The third electron miniband of a nonpolar ZnO/MgZnO superlattice with six layers in 13.4 nm

At zero in-plane momentum, an electron's envelope u(z) has H = −(d/dz) p (d/dz) + V, with p = (38.1/m) meV nm² for a relative mass m. These model layers repeat without end:

layer | material | d (nm) | V (meV) | m
1 | Mg0.3Zn0.7O | 0.8 | 420 | 0.3
2 | ZnO | 3.5 | 0 | 0.24
3 | Mg0.3Zn0.7O | 0.8 | 420 | 0.3
4 | Mg0.1Zn0.9O | 3.5 | 140 | 0.26
5 | Mg0.3Zn0.7O | 0.8 | 420 | 0.3
6 | ZnO | 4 | 0 | 0.24

Enclose miniband 3 for all Bloch vectors, in meV.

All bounds are rounded outwards (lower ones down, upper ones up). Widths, gaps and percentages come from the printed bounds.

A free (Neumann) cut lets u jump, so it can only lower the levels. A hard (Dirichlet) one forces u = 0, and can only raise them. Neither leaves any dependence on the Bloch vector. Cutting all six interfaces leaves boxes with levels V + p(jπ/d)², from j = 0 if free and j = 1 if hard. Here p ≈ 127.0, 158.75, 127.0, 146.54, 127.0, 158.75 and pπ²/d² ≈ 1958, 127.9, 1958, 118.1, 1958, 97.92. Rounded outwards, the free levels start 0, 0, 97, 127 and the hard ones 98, 128, 259, 392.

Cutting through the middles of layers 1, 3 and 5 leaves three wells.

between layers | lowest free levels ≥ | lowest hard levels ≤
1 and 3 | 48.9, 204.3 | 82.8, 332.4
3 and 5 | 176.8 | 217.3, 449.9
5 and 1 | 41.1, 170.6, 399.7 | 66.6, 267.1

Sorted, these put miniband 3 in [170.6, 217.3] and miniband 4 above 176.8, which doesn't separate them.

Each level is certified by a count. A layer's solution with end values u and w gives ⟨H − E⟩ = a(u² + w²) − 2buw, where q = √(|E − V|/p), a = pq cot qd and b = pq/sin qd (hyperbolic if E < V). Adding these forms gives an exact Schur complement, a cyclic matrix in which neighbouring interfaces couple by −b (the last by +b if u is antiperiodic). So the levels below E number Σ ⌊qd/π⌋, over layers with E > V, plus that matrix's negative pivots (Wittrick–Williams).

By Floquet theory the bottom of miniband 3 is the third periodic level. At E = 179.4, with p and q unrounded in the later columns:

layer | E − V | q | qd | a | b
1 | −240.6 | 1.3764 | 1.101 | 218.258 | 130.692
2 | 179.4 | 1.0631 | 3.721 | 258.095 | −308.371
3 | −240.6 | 1.3764 | 1.101 | 218.258 | 130.692
4 | 39.4 | 0.5185 | 1.815 | −18.921 | 78.305
5 | −240.6 | 1.3764 | 1.101 | 218.258 | 130.692
6 | 179.4 | 1.0631 | 4.252 | 83.650 | −188.354

From the interface before layer 1, the diagonal is 301.908, 476.353, 476.353, 199.337, 199.337, 301.908 and the corner entry 188.354. These rounded entries have pivots 302, 420, 250, 131, 153, 0.31, of the same signs as the exact ones, so the count is 2 + 0 = 2 and the bottom is above 179.4.

The top of miniband 3 is the third antiperiodic level. At E = 188.7:

layer | E − V | q | qd | a | b
1 | −231.3 | 1.3495 | 1.080 | 216.11 | 131.64
2 | 188.7 | 1.0903 | 3.816 | 216.54 | −277.21
3 | −231.3 | 1.3495 | 1.080 | 216.11 | 131.64
4 | 48.7 | 0.5765 | 2.018 | −40.49 | 93.68
5 | −231.3 | 1.3495 | 1.080 | 216.11 | 131.64
6 | 188.7 | 1.0903 | 4.361 | 63.45 | −184.34

From the interface before layer 1, the diagonal is 279.56, 432.65, 432.65, 175.62, 175.62, 279.56 and the corner entry −184.34. These rounded entries have pivots 280, 371, 225, 98.7, 86.7, −1.1, of the same signs as the exact ones, so the count is 2 + 1 = 3 and the top is below 188.7.

Bisecting on the same count gives the levels for each choice of cut:

cut at | bottom ≥ | top ≤ | excess over the last row's width | time
every interface | 97 | 259 | 1663% | –
every barrier | 170.6 | 217.3 | 408% | 0.2 s
middle of layer 1 only | 176.7 | 190.1 | 46% | 42 ms on average
middle of layer 2 only | 69 | 201 | 1336% | –
middle of layer 3 only | 178.3 | 189.8 | 25% | –
middle of layer 4 only | 178.8 | 197.3 | 101% | –
middle of layer 5 only | 179.3 | 198.1 | 105% | –
middle of layer 6 only | 70 | 196 | 1271% | –
no cut | 179.42 | 188.61 | – | 29 ms

The free cut in layer 1 loses about 2.7 at the bottom. Adding γu² just after it and subtracting γu² just before it changes nothing in the uncut crystal, but makes the bound 178.69 at γ = −25, 179.42 at γ = −51 and 173.99 at γ = −100 meV nm. These γ are chosen from the uncut crystal's edge state, as about half, once and twice its p(du/dz)/u ≈ −50.6 there.

With no cut, the bottom is also at most 179.43 and the top at least 188.60, so the width lies in [9.17, 9.19]. Miniband 2 ends in [67.53, 67.54], so the gap below lies in [111.88, 111.90]. Miniband 4 starts in [200.76, 200.77], so the gap above lies in [12.15, 12.17].